A strict-correlation bound on the ground state of three electrons hopping on 10 sites in a row

A finite lattice model has three spin-polarized electrons, at most one per site. The sites are at A 0, B 1, C 2, D 3, E 4, F 5, G 6, H 7, J 8, K 9. The Coulomb pair energy 60/r is rounded to w = 60, 30, 20, 15, 12, 10, 9, 8, 7 at distances r = 1, 2, 3, 4, 5, 6, 7, 8, 9. A neutralizing background, −(3/10)Σ_j w_ij, gives the rounded site energies v = A −51, B −67, C −74, D −77, E −79, F −79, G −77, H −74, J −67, K −51. With n_i counting the particles on site i, the Hamiltonian is Ĥ = T + Σ v_i n_i + W, where W is the total repulsion and T hops with amplitude −t = −15 along the bonds AB, BC, CD, DE, EF, FG, GH, HJ, JK. E₀ is its lowest eigenvalue.

Bounds are rounded outwards (lower ones down, upper ones up). Gaps come from the printed numbers.

The pair energies are
   B  C  D  E  F  G  H  J  K
A 60 30 20 15 12 10  9  8  7
B    60 30 20 15 12 10  9  8
C       60 30 20 15 12 10  9
D          60 30 20 15 12 10
E             60 30 20 15 12
F                60 30 20 15
G                   60 30 20
H                      60 30
J                         60

Upper bounds. Without hopping, a best configuration (list of occupied sites) is BEH, with repulsion 20 + 10 + 20 = 50 and site energy −220, so E₀ ≤ −170. A trial vector from diagonalizing 120 states gives E₀ ≤ −232.64, with ⟨n⟩ = A 0.13, B 0.48, C 0.34, D 0.16, E 0.40, F 0.40, G 0.16, H 0.34, J 0.48, K 0.13 (rounding makes them total 3.02). Gaps are relative to the 62.64 that hopping gains.

Lower bounds. For any potential u, Ĥ = (T + Σ (v_i + u_i) n_i) + (W − Σ u_i n_i). The first part describes free fermions, and is at least the sum of its lowest filled levels, which are rounded down here. The second is classical, and is at least its minimum over the 120 configurations.
1. Take u = 0. The filled levels sum to −105.53 − 98.09 − 90.12 = −293.74. The classical minimum is 34, at AEK (tied with AFK). So E₀ ≥ −259.74 (gap 43%).
2. Take u = −v, which leaves bare hopping. The filled levels sum to −28.79 − 25.24 − 19.65 = −73.68. The classical minimum is 50 − 220 = −170, at BEH (tied with CFJ). So E₀ ≥ −243.68 (gap 18%).
3. Take the mean field of the trial occupations, Σ_{j≠i} w_ij ⟨n_j⟩, rounded and shifted: u = (4, 0, 17, 31, 18, 18, 31, 17, 0, 4). The filled levels sum to −86.19 − 84.19 − 80.22 = −250.60. The classical minimum is 50 − 66 = −16, at ADG (tied with DGK). So E₀ ≥ −266.60 (gap 54%).
4. Maximize over u, which is Kohn–Sham theory with the strictly correlated functional, and round: u = (0, 10.5, 16.5, 24, 21, 21, 24, 16.5, 10.5, 0). The filled levels sum to −84.96 − 80.98 − 75.77 = −241.71. The classical minimum is 50 − 48 = 2, at ADG (tied with BEH, BEJ, BFJ, CFJ and DGK). So E₀ ≥ −239.71 (gap 11%).

Before u is rounded, mixtures of the free ground states and of the classical minima share one density, A 0.12, B 0.39, C 0.38, D 0.23, E 0.38, F 0.38, G 0.23, H 0.38, J 0.39, K 0.12 (uncertified). The determinant of the filled levels is itself a trial state, with energy at most −229.6. The gap of 7.07 has two sources: the trial vector lies 1.81 above step 4's sum of levels and 5.26 above its classical minimum. Eight of the vector's likeliest configurations are
configuration | repulsion W | Σu | W − Σu above its minimum | probability
BEJ | 20 + 9 + 15 = 44 | 42 | 0 | 0.086
BFJ | 15 + 9 + 20 = 44 | 42 | 0 | 0.086
BEH | 20 + 10 + 20 = 50 | 48 | 0 | 0.081
CFJ | 20 + 10 + 20 = 50 | 48 | 0 | 0.081
BFH | 15 + 10 + 30 = 55 | 48 | 5 | 0.055
CEJ | 30 + 10 + 15 = 55 | 48 | 5 | 0.055
CEH | 30 + 12 + 20 = 62 | 54 | 6 | 0.046
CFH | 20 + 12 + 30 = 62 | 54 | 6 | 0.046

Changing the hopping, with u optimized anew and each gap relative to that hopping's gain:
t | E₀ ≥, with u = 0 | E₀ ≥, best u | E₀ ≤ | gap
1 | −202.1 | −173.50 | −171.76 | 98.9%
3 | −208.0 | −182.07 | −178.72 | 38%
10 | −237.0 | −215.37 | −209.24 | 16%
15 | −259.8 | −239.71 | −232.64 | 11%
30 | −330.9 | −313.04 | −304.75 | 6.2%
100 | −672.2 | −656.48 | −647.02 | 2.0%